15 repelling beads joined by 18 springs into two beads bridged by strands of 3, 3, 4, 4 and 4 springs

Classical beads a to o move in three dimensions. Each of the springs ab, ai, bc, bg, bl, bo, cd, de, ef, eh, ej, em, fg, hi, jk, kl, mn, no has the energy r²/2, and each of the 105 pairs of beads adds 1/r, r being their distance. Springs can cross. Enclose the lowest energy E₀.

Bounds are rounded outwards (lower ones down, upper ones up), the best c down, and energies in other dimensions up. Unless stated otherwise, gaps come from the printed bounds.

For any w > 0, 1/r ≥ m(w) − wr²/2 with m = (3/2)w^(1/3), and equality at w = 1/r³. Giving each pair a weight w leaves Σ m(w) plus a quadratic form in the positions, with the matrix Ω = L − L(w), where L is the springs' graph Laplacian and L(w) that of the weights. So Ω ⪰ 0 proves E₀ ≥ Σ m(w).

Equal weights. The degrees are 2, 5, 2, 2, 5, 2, 2, 2, 2, 2, 2, 2, 2, 2, 2, and det(λ − L) = λ(λ − 1)²(λ − 2)²(λ − 3)²(λ² − 4λ + 2)²(λ² − 7λ + 5)(λ² − 9λ + 17). Its lowest nonzero root, 0.5858, must cover the eigenvalue 15w of L(w), so w = 0.03905 (rounded down) and E₀ ≥ 53.43.

Paths. There are 18, 33, 45, 9 pairs at graph distances D = 1, 2, 3, 4. Try w = c/D³. By Cauchy–Schwarz a pair's r² is at most D times the sum of r² along a shortest path, so it loads each spring there by c/D², shared equally among such paths. The loads, divided by c, are
ab bl bo eh ej em: 1 + 5/4 + 9/9 + 3/16 = 3.4375
bc bg de ef: 1 + 5/4 + (15/2)/9 = 3.0833
ai hi jk kl mn no: 1 + 2/4 + 6/9 + 3/16 = 2.3542
cd fg: 1 + 2/4 + (15/2)/9 = 2.3333
Loads up to 1 keep Ω ⪰ 0, so c ≈ 0.2909. The unrounded c gives m ≈ 0.9939, 0.4970, 0.3313, 0.2485 and E₀ ≥ 51.43. Testing Ω directly allows c = 0.4282, for 58.50.

Free weights. E is convex in the Gram matrix of the beads, so its minimum in 14 dimensions is easy to find, and its unrounded distances give the best w, here rounded down.
pairs | D | r | w | m | r in 3D
ab bl bo eh ej em | 1 | 1.702 | 0.202 | 0.8801 | 1.73–1.78
ai hi jk kl mn no | 1 | 1.363 | 0.394 | 1.0997 | 1.40–1.42
bc bg de ef | 1 | 1.557 | 0.264 | 0.9623 | 1.49
cd fg | 1 | 1.327 | 0.427 | 1.1295 | 1.33
ac ag cl co dh dj dm fh fj fm gl go | 2 | 2.515 | 0.0628 | 0.5962 | 1.88–3.05
ah jl mo | 2 | 2.244 | 0.0884 | 0.6682 | 2.32–2.36
al ao hj hm jm lo | 2 | 2.764 | 0.0473 | 0.5425 | 2.22–3.30
bd bf ce eg | 2 | 2.361 | 0.0759 | 0.6351 | 2.34
bi bk bn ei ek en | 2 | 2.745 | 0.0483 | 0.5463 | 2.79–2.84
cg df | 2 | 2.292 | 0.083 | 0.6543 | 2.59
ad af ch cj cm dl do fl fo gh gj gm | 3 | 3.050 | 0.0352 | 0.4916 | 2.57–3.52
ae bh bj bm el eo | 3 | 2.868 | 0.0424 | 0.5231 | 2.94–2.99
ak an hk hn ij il im io jn km ko ln | 3 | 3.603 | 0.0213 | 0.4158 | 3.03–4.21
be | 3 | 2.374 | 0.0747 | 0.6317 | 2.44
cf dg | 3 | 2.649 | 0.0538 | 0.5663 | 2.92
ci ck cn di dk dn fi fk fn gi gk gn | 3 | 3.205 | 0.0303 | 0.4676 | 2.51–3.83
aj am hl ho jo lm | 4 | 3.560 | 0.0221 | 0.4209 | 3.21–4.04
ik in kn | 4 | 4.025 | 0.0153 | 0.3724 | 3.24–4.77
Ω has the diagonal 0.896, 3.367, 0.711, 0.711, 3.367, 0.711, 0.711, 0.896, 0.878, 0.896, 0.878, 0.896, 0.896, 0.878, 0.896, and exact elimination finds only the positive pivots 0.896, 2.66, 0.533, 0.142, 0.481, 0.513, 0.006, 0.566, 0.004, 0.430, 0.208, 0.007, 0.01, 0.01. So E₀ ≥ 62.57. Weights of 14 digits (0.02 s) give 62.61, and with the best of 150 descents in 3D,
62.61 ≤ E₀ ≤ 63.87.

Relative to the upper bound, the gap is 16% with equal weights, 19% with paths, 8.4% with the best c and 2.0% with free weights. The relaxed optimum spans 5 dimensions (numerically), with Σx² = 15.7, 15.7, 12.1, 7.20, 5.25 along its principal axes. The trial has Σx² = 28.2, 16.9, 12.9. Of the gap, from unrounded values, 0.1% is the quadratic form Ω, and the tangents lose 99.9%, led by the rows of ac (36.0%), ci (20.9%) and ad (11.5%). The best energies found in 1D (93.97) and in 2D (68.35) obey the same bound.